Glauber dynamics of the Ising ferromagnet in a field on the honeycomb lattice

Every site of the honeycomb lattice (each site has 3 neighbours) has a spin + or −. A configuration's weight has a factor 2 per bond with equal spins and 5 per +. At rate 1 each site is redrawn given the rest. Bound the generator's least nonzero decay rate Δ, for all large periodic systems whose sides are multiples of 6 cells.

All bounds and ranges are rounded outwards (lower limits down, upper ones up). The percentage width comes from the printed bounds.

Dobrushin's bound. A one-site difference between two coupled copies heals at rate 1. It spreads to a neighbour no faster than its influence, the total variation by which it changes that neighbour's law. So Δ ≥ 1 − Σ influence. Throughout, outside neighbours are treated as independent, even if shared or adjacent, which only adds cases. A site's law, as one neighbour (the partner) changes, with one row for each value of its odds:
other neighbours | odds +:− without the partner | P(+) if the partner is +, − | influence
++ | 20:1 | 40/41, 10/11 | 30/451
+− | 5:1 | 10/11, 5/7 | 15/77
−− | 5:4 | 5/7, 5/13 | 30/91
Here 1 − (3·30/91) gives Δ ≥ 1/91.

Pairs. Minus the generator is a sum H of projectors hₓ = 1 − (conditional average over site x), which commute unless adjacent, so H² ≥ H + Σ{h,h′} over bonds. Also {h,h′} ≥ −c(h + h′), with c the two sites' maximal correlation given the rest. The largest distinct values:
their odds without each other | joint weights | c²
5:4, 5:4 | [[25,10], [10,16]] | 300²/(35·26·35·26) = 900/8281
So the largest c equals the largest influence, and this gains nothing on Dobrushin.

The coefficient of h may depend on the other sites, which h leaves alone. An exact check shows {h,h′} + ah + a′h′ ≥ 0 with these a, listed by the site's odds without its partner, for partner +, −:
20:1 → 0.2, −0.03; 5:1 → 0.31, 0.06; 5:4 → 0.48, 0.2
Over its bonds, a site's a add up to 3·0.2 = 0.6 amid +++; −0.03 + 2·0.31 = 0.59 amid ++−; 2·0.06 + 0.48 = 0.6 amid +−−; 3·0.2 = 0.6 amid −−−. The largest possible sum is 0.6, so Δ ≥ 0.4.

Clusters. A semidefinite program shares the products in H² among the bonds and the connected sets of k sites, so that each set's Σb{h,h′} + Σah is ≥ 0 for every boundary. Then Δ ≥ 1 − Σa, summed over the sets that contain a site.
k | shapes | boundary cases | Δ ≥ (each a constant) | Δ ≥ (each a depends on the neighbours) | unknowns in the latter | seconds
2 | 1 | 6 | 0.0109 | 0.419 | 6 | 0.01
3 | 1 | 18 | 0.142 | 0.584 | 20 | 0.04
4 | 2 | 37 | 0.308 | 0.731 | 36 | 0.2
5 | 2 | 84 | 0.386 | 0.742 | 65 | 2
Without the positive products of non-neighbours, k = 5 gives 0.481.

Upper bound. Δ ≤ ⟨H²⟩/⟨H⟩ for any test function. Take Σεₓuₓ, with u = 1, −1 on +, − and ε of one sign. With dₓ = hₓuₓ, the ratio is 1 + 2Σ_bonds Re(ε*ε′)⟨dd′⟩/Σ_sites |ε|²⟨d²⟩. Each average lies between its extremes over all boundary conditions of a surrounding patch:
patch | ⟨d²⟩ | ⟨dd′⟩ | Δ ≤
6 sites (0.01 s) | 0.115 to 0.304 | −0.048 to −0.0085 | 0.917
10 sites (0.01 s) | 0.117 to 0.163 | −0.0229 to −0.0087 | 0.840
14 sites (0.02 s) | 0.117 to 0.13 | −0.0118 to −0.0088 | 0.797
20 sites (0.4 s) | 0.117 to 0.122 | −0.00974 to −0.00891 | 0.781
Per cell, the last is 1 + (−6·0.00891)/(2·0.122). So 0.742 ≤ Δ ≤ 0.781, a width of 5.0% of the upper bound.